Slowest relaxation of a stirred mixture of 3 species

N particles react by
2A ⇌ A + B, k = 1 forward, 1 back
A + B ⇌ A + C, k = 4 forward, 2 back
A + B ⇌ 2B, k = 1 forward, 1 back
A + B ⇌ B + C, k = 2 forward, 1 back
A + C ⇌ B + C, k = 1 forward, 1 back
A + C ⇌ 2C, k = 2 forward, 1 back
at rates k·nn′/N, or k·n(n − 1)/N for like reactants. Bound the master equation's least nonzero decay rate Δ, over all compositions, as N → ∞.

All bounds are rounded outwards (lower ones down, upper ones up). The percentage width comes from the printed bounds.

Write dp/dt = −Hp/N. Detailed balance holds at A:B:C = 1:1:2, so H is similar to a sum of positive terms hᵢⱼ, one for each pair of particles. Two particles: H = [[2,−1,0,0,0,0], [−2,8,−2,−2,−1,0], [0,−4,5,0,−1,−2], [0,−1,0,2,0,0], [0,−2,−1,0,2,0], [0,0,−2,0,0,2]] on AA,AB,AC,BB,BC,CC. So a pair term has norm at most 10.249.

Upper bounds. The fractions obey a′ = −a² − 2ab − 3ac + b² + 2bc + c², b′ = a² − 4ab + 3ac − b² − bc, c′ = 6ab − bc − c². Near an equilibrium, linear observables are eigenfunctions up to an error of order 1/√N, so each nonzero eigenvalue x of the linearized dynamics is at least Δ. Its matrix is minus the Jacobian. For example, by composition A:B:C,
1:1:2 has [[10,−4,−3], [−4,8,−2], [−6,−4,5]]/4, x(4x² − 23x + 32) = 0, so Δ ≤ (23 − √17)/8 ≤ 2.3597.

Lower bounds. H² sums products of pair terms that coincide (≥ 0), share one particle (T) or are disjoint (R ≥ 0). If T + tR ≥ κH for n particles and some fixed t, averaging over the n-subsets of N particles gives T + tR(n − 3)/(N − 3) ≥ κH(N − 2)/(n − 2). For large N the left side is at most H², so Δ ≥ κ/(n − 2). For n = 3, κ is the least generalized eigenvalue away from the zero mode. On the class of connected states on which H acts:
AAA,AAB,AAC,ABB,ABC,ACC,BBB,BBC,BCC,CCC: H = [[6,−2,0,0,0,0,0,0,0,0], [−6,18,−4,−4,−1,0,0,0,0,0], [0,−8,12,0,−2,−2,0,0,0,0], [0,−4,0,18,−2,0,−6,−2,0,0], [0,−4,−4,−8,15,−4,0,−4,−4,0], [0,0,−4,0,−4,12,0,0,−2,−6], [0,0,0,−2,0,0,6,0,0,0], [0,0,0,−4,−2,0,0,6,0,0], [0,0,0,0,−4,−2,0,0,6,0], [0,0,0,0,0,−4,0,0,0,6]], T = [[30,−28,4,6,1,0,0,0,0,0], [−84,226,−66,−96,−11,8,18,10,4,0], [24,−132,110,40,−25,−30,0,6,10,12], [18,−96,20,214,−34,8,−84,−24,4,0], [12,−44,−50,−136,170,−44,24,−42,−46,12], [0,32,−60,32,−44,112,0,8,−14,−66], [0,6,0,−28,2,0,30,2,0,0], [0,20,6,−48,−21,4,12,32,4,0], [0,16,20,16,−46,−14,0,8,34,6], [0,0,16,0,8,−44,0,0,4,36]], κ = 1.108
So Δ ≥ 1.10.

Lower bounds on Δ as n grows. Knabe's version uses only the n-particle gap ε and the pair term's norm, and the other columns are κ/(n − 2):
n | largest matrix | gap ε of H ≥ | Knabe (ε − 10.249)/(n − 2) | t = 0 | t = 1 | t = 100 | seconds
3 | 10 | 3.619 | none | 1.10 | 1.10 | 1.10 | 0.02
4 | 15 | 5.853 | none | 1.24 | 1.41 | 2.304 | 0.02
5 | 21 | 8.13 | none | 1.34 | 1.59 | 2.332 | 0.03
7 | 36 | 12.74 | 0.4982 | 1.49 | 1.79 | 2.346 | 0.03
10 | 66 | 19.74 | 1.18 | 1.62 | 1.95 | 2.3520 | 0.04
15 | 136 | 31.48 | 1.63 | 1.76 | 2.08 | 2.3551 | 0.09
25 | 351 | 55.02 | 1.94 | 1.89 | 2.19 | 2.3571 | 0.6

So 2.3571 ≤ Δ ≤ 2.3597, a width of 0.11% of the upper bound. A worst state (uncertified) at n = 25, t = 100 has mean composition 24:26:50%, against 25:25:50% for the best equilibrium above.